BeB⁸⁺ at a bond length of 1.5, lowest π state: finding a lower bound with a short, complete proof

An electron moves around two fixed nuclei on the z axis: A, of charge 5, at z = −0.75, and B, of charge 4, at z = 0.75. The boron nucleus is A, not B. The electron's distances are a from A and b from B. E is the lowest level with angular momentum 1 about the z axis. In atomic units, without the constant Coulomb energy between A and B,
  H = −∇²/2 + V, with V = −5/a − 4/b.
A large variational calculation gives a computed E, which guides the searches but is not used in the proofs. The task is to prove a lower bound without a basis set, and to find an upper bound.

Use the prolate spheroidal coordinates λ = 2(a + b)/3 and μ = 2(a − b)/3, and let p = λ² − μ², so that λ ≥ 1, −1 ≤ μ ≤ 1 and V = 4μ/(3p) − 12λ/p. The lowest state is unique and has no nodes beyond those that its symmetry forces, so it is χ times a function of λ and μ, where χ = x + iy. As ∇²χ = 0, ∇²(χf) = χΔf, where Δf = ∇²f + 2∇χ·∇f/χ. Then
  |∇λ|² = 16(λ² − 1)/(9p), |∇μ|² = 16(1 − μ²)/(9p), ∇λ·∇μ = 0, Δλ = 64λ/(9p), Δμ = −64μ/(9p).

The local energy of φ = χ exp(−S) is
  W = Hφ/φ = V + ΔS/2 − |∇S|²/2.
For any state ψ of this form, integration by parts gives ⟨ψ|H − W|ψ⟩ = ∫|∇ψ − ψ∇φ/φ|²/2 ≥ 0, so E ≥ inf W (Barta's inequality). Here S must be finite inside the region. It may have cusps, but no kink across a surface, which would add a delta function to W. To be checked by hand, the proof must be short, so allow at most 20 terms in the numerator of W minus a constant, as one fraction in λ and μ. Limits are for ε → 0⁺. Proved bounds are rounded outwards, the window comes from the printed bounds, and its percentage is rounded up.

A beam search adds simple terms to S one at a time, within that limit, with constants sized from the variational calculation. At each step it keeps up to three forms of S, judged by their gap to the computed E and the length of the numerator, and in all it tries about 45. The steps below retrace the winning form, and show in hindsight that all but the last fall short of the final bound. Each new term is compared with others that are picked afterwards, from those that do clearly worse, or from the best few of those that are too long for the search.

Start with S = αλ + βμ, for which
  W = −8α²(λ² − 1)/(9p) − 8β²(1 − μ²)/(9p) + 4(8α − 27)λ/(9p) + 4(3 − 8β)μ/(9p).
A search over simple configurations finds a few that bound inf W from above.
  At λ = 1, μ = ε − 1 (at A), εW tends to C₁ = 16α/9 + 16β/9 − 20/3, which must not be negative.
  At λ = 1.5, μ = 1 (on the axis, 0.38 from B), W is W₁ = −8α²/9 + 64α/15 − 128β/45 − 40/3.
So inf W ≤ W₁ + 8C₁/5 = −8α²/9 + 64α/9 − 24 = −88/9 − 8(α − 4)²/9. Whatever the coefficients, that is at most −9.7.

Some candidates for a term γf, with all the coefficients optimized (computed):
  f | terms in the numerator | best γ | inf W
  μ²/(3 + λ) | 24 | −3.1 | −6.0
  μ⁴/λ² | 15 | −0.95 | −6.9
  ln(3 − μ²) | 13 | 1.7 | −6.1
  ln(0.5 + λ + μ) | 15 | no gain (meaning under about 1% of what is left to gain)
  ln(4 − μ) | 11 | 22 | −5.9
The winning form has f = ln(4 − μ), for which Δf = (64μ/(4 − μ) − 16(1 − μ²)/(4 − μ)²)/(9p), so that S = αλ + βμ + γ ln(4 − μ) and
  W = −8α²(λ² − 1)/(9p) + 4(8α − 27)λ/(9p) + 4(3 − 8β)μ/(9p) + 32γμ/(9p(4 − μ)) − 8γ(1 − μ²)/(9p(4 − μ)²) − 8(1 − μ²)(β − γ/(4 − μ))²/(9p).
A search over simple configurations finds a few that bound inf W from above.
  At λ = 1.5, μ = −0.5 (0.75 from A), W is W₁ = −5α²/9 − β²/3 + 4βγ/27 − 4γ²/243 + 8α/3 + 8β/9 − 52γ/243 − 28/3.
  At λ = 1.5, μ = 0.5 (0.75 from B), W is W₂ = −5α²/9 − β²/3 + 4βγ/21 − 4γ²/147 + 8α/3 − 8β/9 + 100γ/441 − 26/3.
  At λ = 1.5, μ = −1 (on the axis, 0.38 from A), W is W₃ = −8α²/9 + 64α/15 + 128β/45 − 128γ/225 − 232/15.
So inf W ≤ 5W₁/8 + 5W₂/16 + W₃/16 = −83α²/144 − 5β²/16 + 115βγ/756 − 895γ²/47628 + 83α/30 + 41β/90 − 117211γ/1190700 − 1141/120, which is concave. Whatever the coefficients, that is at most −5.884.

Some candidates for a term δf, with all the coefficients optimized (computed):
  f | terms in the numerator | best δ | inf W
  μ⁵ | 19 | −0.023 | −5.907
  μ³ | 15 | −0.038 | −5.910
  ln(1 + λ) | 16 | −0.71 | −5.853
  ln(λ) | 17 | −0.25 | −5.857
  1/λ | 23 | 0.15 | −5.870
The winning form has f = ln(1 + λ), for which Δf = (64λ/(1 + λ) − 16(λ² − 1)/(1 + λ)²)/(9p), so that S = αλ + βμ + γ ln(4 − μ) + δ ln(1 + λ).
The optimum has α ≈ 2.57, β ≈ 5.97, γ ≈ 21.5 and δ ≈ −0.707. To leave room to round the coefficients, aim for E ≥ −5.86.

Round the coefficients to fractions one at a time, optimizing the rest again. Repeat with larger denominators, and keep the shortest proof found. With S = 2.56λ + 5.95μ + 21.45 ln(4 − μ) − 0.7 ln(1 + λ),
  p(V + 5.86) = 293λ²/50 − 12λ + 4μ/3 − 293μ²/50
  pΔS/2 = 2048λ/225 − 112λ/(45(1 + λ)) + 28(λ² − 1)/(45(1 + λ)²) − 952μ/45 + 1144μ/(15(4 − μ)) − 286(1 − μ²)/(15(4 − μ)²)
  p|∇S|²/2 = 8(2.56 − 0.7/(1 + λ))²(λ² − 1)/9 + 8(1 − μ²)(5.95 − 21.45/(4 − μ))²/9
The variables separate, as p(W + 5.86) = F + G with
  F = −652λ/225 + 293λ²/50 − 112λ/(45(1 + λ)) + 28(λ² − 1)/(45(1 + λ)²) − 8(2.56 − 0.7/(1 + λ))²(λ² − 1)/9
  G = −892μ/45 − 293μ²/50 + 1144μ/(15(4 − μ)) − 286(1 − μ²)/(15(4 − μ)²) − 8(1 − μ²)(5.95 − 21.45/(4 − μ))²/9
Numerically, F is lowest near λ = 1.35, at 1.6895, and G near μ = −0.60, at −1.6830. As p > 0, it is enough to prove F ≥ 1.686 and G ≥ −1.686.
Clearing the denominators of F,
  N = 22500(1 + λ)(F − 1.686) = 17257 − 23863λ + 7258λ² + 778λ³
Put λ = 1 + w, with w ≥ 0. Then
  N = 1430 − 7013w + 9592w² + 778w³
Rounding each coefficient down gives N ≥ 10Q, where
  Q = 140 − 710w + 950w² + 77w³
    Its terms come closest to cancelling near w = 0.37, so try simple squares, including some that are small there, and choose among them by linear programming:
    = 74(3 − 8w)²/5 + 34/5 + 2w/5 + 14w²/5 + 77w³
Clearing the denominators of G,
  M = 4500(4 − μ)²(1.686 + G) = 13502 − 3236μ − 77653μ² + 9900μ³ + 115240μ⁴
Put μ = 1 − 2v, with 0 ≤ v ≤ 1. Then
  M = 57753 − 664236v + 2573948v² − 3766880v³ + 1843840v⁴
    Its terms come closest to cancelling near v = 0.8, so try simple squares, including some that are small there, and choose among them by linear programming:
    = 900(8 − 46v + 45v²)² + 7(1 − v)(8 − 46v + 45v²)²/3 + 310v³(4 − 5v)² + 10285v²(1 − v)² + 3(1 + 13v + 1012v²)(1 − v)³ + 2/3 + 2v/3 + v²/3 + 4v³/3 + v⁴ + 11v⁵
In the final forms, every term is a product of squares and of factors that are nonnegative in the allowed ranges, so W ≥ −5.86 everywhere, and E ≥ −5.86.

For an upper bound, try ψ = χP exp(−S), with S = αλ and P a polynomial. With the parameters optimized (computed), a constant polynomial gives −5.6038. Add up to three more terms, one at a time, for as long as each closes at least 5% of the gap to the computed E and leaves the working short.
For the first of them, 10 candidates are tried. The best, and a few of those that do clearly worse, would give:
  μ²: −5.6961
  λ²μ²: −5.6665
  μ⁴: −5.6760
  λμ: −5.6591
  λμ²: −5.6891
Keep μ².
The other nine are tried for the next term, and are listed in the same way:
  μ: −5.7874
  λ²μ²: −5.6962
  λ³: −5.6968
  μ⁴: −5.6971
Keep μ.
The other eight are tried for the next term, and are listed in the same way:
  μ³: −5.7950
  λμ²: −5.7874
  λ²: −5.7877
  λ²μ²: −5.7874
Keep μ³.

Take S = 16λ/7 and P = 13 + 14μ² − 8μ − 5μ³. By the variational principle E ≤ ⟨WP² + |∇P|²/2⟩/⟨P²⟩, where ⟨X⟩ is the mean of X with weight |χ|² exp(−2S). Here
  W = V + ΔS/2 − |∇S|²/2 = 4(512 − 427λ + 147μ − 512λ²)/(441p)
  P² = 169 − 208μ + 428μ² − 354μ³ + 276μ⁴ − 140μ⁵ + 25μ⁶
  |∇P|²/2 = 8(64 − 448μ + 960μ² − 392μ³ − 799μ⁴ + 840μ⁵ − 225μ⁶)/(9p)
The volume element times |χ|² is proportional to (1 − μ²)(λ² − 1)(λ² − μ²), with μ from −1 to 1 and λ from 1 to ∞. Every integrand is then a polynomial times exp(−kλ), and the integrals Aₙ of λⁿ exp(−kλ) obey Aₙ = A₀ + nAₙ₋₁/k.
With the exact means, ⟨P²⟩ ≈ 265.827 and ⟨WP² + |∇P|²/2⟩ ≈ −1540.45, which proves E ≤ −5.7949.

Together, −5.86 ≤ E ≤ −5.7949, a window of 0.0651. The continuum for this symmetry starts at 0, so the state is bound, and the window is at most 1.2% of its binding energy.